Bottom of the lowest band, from local energies, in a hexagonal lattice with space group P6

A particle in the infinite continuum has H = −∇² + V, where

V = 0.8 C₁ + 0.3 C₂ + 0.1 C₃
C₁ = cos z
C₂ = [cos x + cos y + cos(x − y)] sin z
C₃ = cos(3x − y) + cos(2x − 3y) + cos(x + 2y)

The coordinates are the phases bᵢ·r of the cell's reciprocal basis, so ∇² = ∂x² + ∂x∂y + ∂y² + 1.5∂z², with energies in units of ħ²b₁²/2m. Reciprocal vectors G = (h, j, l) have integer entries, and |G|² = h² + hj + j² + 1.5l². Bound the least energy E₀, which is measured from V's mean.

Bounds are rounded outwards (lower ones down, upper ones up). Percentages come from the printed numbers.

Term by term V ≥ −(0.8×1 + 0.3×3 + 0.1×3) = −2, and subdividing the cell proves V ≥ v = −1.11. To improve on E₀ ≥ −1.11, write H = (∇ + ∇S)†·(∇ + ∇S) + ε, with S real and periodic. Here ε = V + ∇²S − |∇S|² is the local energy of exp(−S). The first term is nonnegative and annihilates exp(−S), so min ε ≤ E₀ ≤ max ε (Barta).

Build S from C₁, C₂ and C₃. Each symmetrized wave C below has −∇²C = tC, so its coefficient in ∇Cᵢ·∇Cⱼ is that in CᵢCⱼ times (tᵢ + tⱼ − t)/2.

wave | t | size at most
C₁ | 1.5 | 1
C₂ | 2.5 | 3
C₃ | 7 | 3
C₄ = cos x + cos y + cos(x − y) | 1 | 3
C₅ = cos(2x − y) + cos(x − 2y) + cos(x + y) | 3 | 3
C₆ = cos 2x + cos 2y + cos(2x − 2y) | 4 | 3
C₇ = [cos(2x − y) + cos(x − 2y) + cos(x + y)] sin z | 4.5 | 3
C₈ = [cos 2x + cos 2y + cos(2x − 2y)] sin z | 5.5 | 3
C₉ = cos 2z | 6 | 1
C₁₀ = [cos x + cos y + cos(x − y)] cos 2z | 7 | 3
C₁₁ = [cos x + cos y + cos(x − y)] sin 2z | 7 | 3
C₁₂ = [cos(3x − y) + cos(2x − 3y) + cos(x + 2y)] cos z | 8.5 | 3
C₁₃ = [cos(3x − 2y) + cos(2x + y) + cos(x − 3y)] sin z | 8.5 | 3
C₁₄ = [cos(2x − y) + cos(x − 2y) + cos(x + y)] cos 2z | 9 | 3
C₁₅ = [cos 2x + cos 2y + cos(2x − 2y)] cos 2z | 10 | 3
C₁₆ = [cos 3x + cos 3y + cos(3x − 3y)] sin z | 10.5 | 3
C₁₇ = [cos(4x − 2y) + cos(2x − 4y) + cos(2x + 2y)] sin z | 13.5 | 3
C₁₈ = [cos(4x − y) + cos(3x − 4y) + cos(x + 3y)] sin z | 14.5 | 3
C₁₉ = cos(5x − 4y) + cos(4x + y) + cos(x − 5y) | 21 | 3
C₂₀ = cos(6x − 2y) + cos(4x − 6y) + cos(2x + 4y) | 28 | 3

C₁² = 1/2 + (1/2) C₉, so |∇C₁|² = 3/4 − (3/4) C₉
C₁C₂ = (1/2) C₁₁, so ∇C₁·∇C₂ = −(3/4) C₁₁
C₁C₃ = C₁₂, so ∇C₁·∇C₃ = 0
C₂² = 3/4 + (1/2) C₄ + (1/2) C₅ + (1/4) C₆ − (3/4) C₉ − (1/2) C₁₀ − (1/2) C₁₄ − (1/4) C₁₅, so |∇C₂|² = 15/8 + C₄ + (1/2) C₅ + (1/8) C₆ + (3/8) C₉ + (1/2) C₁₀ + C₁₄ + (5/8) C₁₅
C₂C₃ = (1/2) C₇ + (1/2) C₈ + (1/2) C₁₃ + (1/2) C₁₆ + (1/2) C₁₇ + (1/2) C₁₈, so ∇C₂·∇C₃ = (5/4) C₇ + C₈ + (1/4) C₁₃ − (1/4) C₁₆ − C₁₇ − (5/4) C₁₈
C₃² = 3/2 + C₃ + C₁₉ + (1/2) C₂₀, so |∇C₃|² = 21/2 + (7/2) C₃ − (7/2) C₁₉ − (7/2) C₂₀

For S = s₁C₁ + s₂C₂ + s₃C₃, ε has mean −0.75 s₁² − 1.875 s₂² − 10.5 s₃², and its terms include C₁ times 0.8 − 1.5 s₁, C₂ times 0.3 − 2.5 s₂ and C₃ times 0.1 − 7 s₃ − 3.5 s₃².

The coefficients 8/15, 0.12 and 1/70 would make ∇²S cancel V. Tuned for a term-by-term estimate, S = 0.32 C₁ + 0.12 C₂ + 0.014 C₃ gives
ε = −0.105858 + 0.32 C₁ + 0.001314 C₃ − 0.0144 C₄ − 0.0072 C₅ − 0.0018 C₆ − 0.0042 C₇ − 0.00336 C₈ + 0.0714 C₉ − 0.0072 C₁₀ + 0.0576 C₁₁ − 0.00084 C₁₃ − 0.0144 C₁₄ − 0.009 C₁₅ + 0.00084 C₁₆ + 0.00336 C₁₇ + 0.0042 C₁₈ + 0.000686 C₁₉ + 0.000686 C₂₀.
The waves add up to at most 0.7847 in size, so E₀ ≥ −0.891.

Tuned for the true minimum, S = 0.36 C₁ + 0.093 C₂ + 0.012 C₃ gives
ε = −0.114928875 + 0.26 C₁ + 0.0675 C₂ + 0.015496 C₃ − 0.008649 C₄ − 0.0043245 C₅ − 0.001081125 C₆ − 0.00279 C₇ − 0.002232 C₈ + 0.093956625 C₉ − 0.0043245 C₁₀ + 0.05022 C₁₁ − 0.000558 C₁₃ − 0.008649 C₁₄ − 0.005405625 C₁₅ + 0.000558 C₁₆ + 0.002232 C₁₇ + 0.00279 C₁₈ + 0.000504 C₁₉ + 0.000504 C₂₀.
At (0, 0, 3π/2), ε ≈ −0.349, and subdivision proves −0.367 ≤ ε ≤ 0.38 everywhere.

Since min ε is concave in S, it can be maximized numerically, and then proved by subdivision. The listed waves join S in order of their terms' sizes in the last ε above. The shortfall is measured from the upper end of −0.21764 ≤ E₀ ≤ −0.21763, which Ritz's method and a Schur complement give in 405 fully symmetric functions (the ground state is positive, so it has that symmetry).

waves in S | rounded coefficients of C₁, C₂, C₃ | E₀ ≥ | relative shortfall | time
C₁, C₂ and C₃ | 0.36, 0.093, 0.012 | −0.365 | 68% | 0.3 s
+ C₉, C₁₁ | 0.46, 0.11, 0.012 | −0.293 | 35% | 0.4 s
+ C₄, C₁₄, C₁₅ | 0.45, 0.11, 0.014 | −0.263 | 21% | 0.8 s
+ C₅, C₇, C₈, C₁₀, C₁₈ | 0.46, 0.11, 0.014 | −0.251 | 15% | 0.7 s
+ C₆, C₁₂, C₁₃, C₁₆, C₁₇, C₁₉, C₂₀ | 0.46, 0.11, 0.014 | −0.245 | 13% | 0.96 s
+ 20 more from the previous row's ε | 0.49, 0.12, 0.014 | −0.2253 | 3.5% | 1.7 s

Add one wave to C₁, C₂ and C₃ and optimize again, for six of the 17 others. C₄ with a rounded coefficient of −0.016 gives E₀ ≥ −0.340 (removing 17% of the shortfall), C₅ with −0.0050 gives −0.352 (8.8%), C₉ with 0.0056 gives −0.359 (4.1%) and C₁₁ with 0.0062 gives −0.334 (21%). C₁₄ and C₁₅ each remove little or nothing.

Second-order perturbation theory gives −0.8²×(1/2)/1.5 − 0.3²×(3/4)/2.5 − 0.1²×(3/2)/7 ≈ −0.2425, which is provably too low, by about 11% of |E₀|.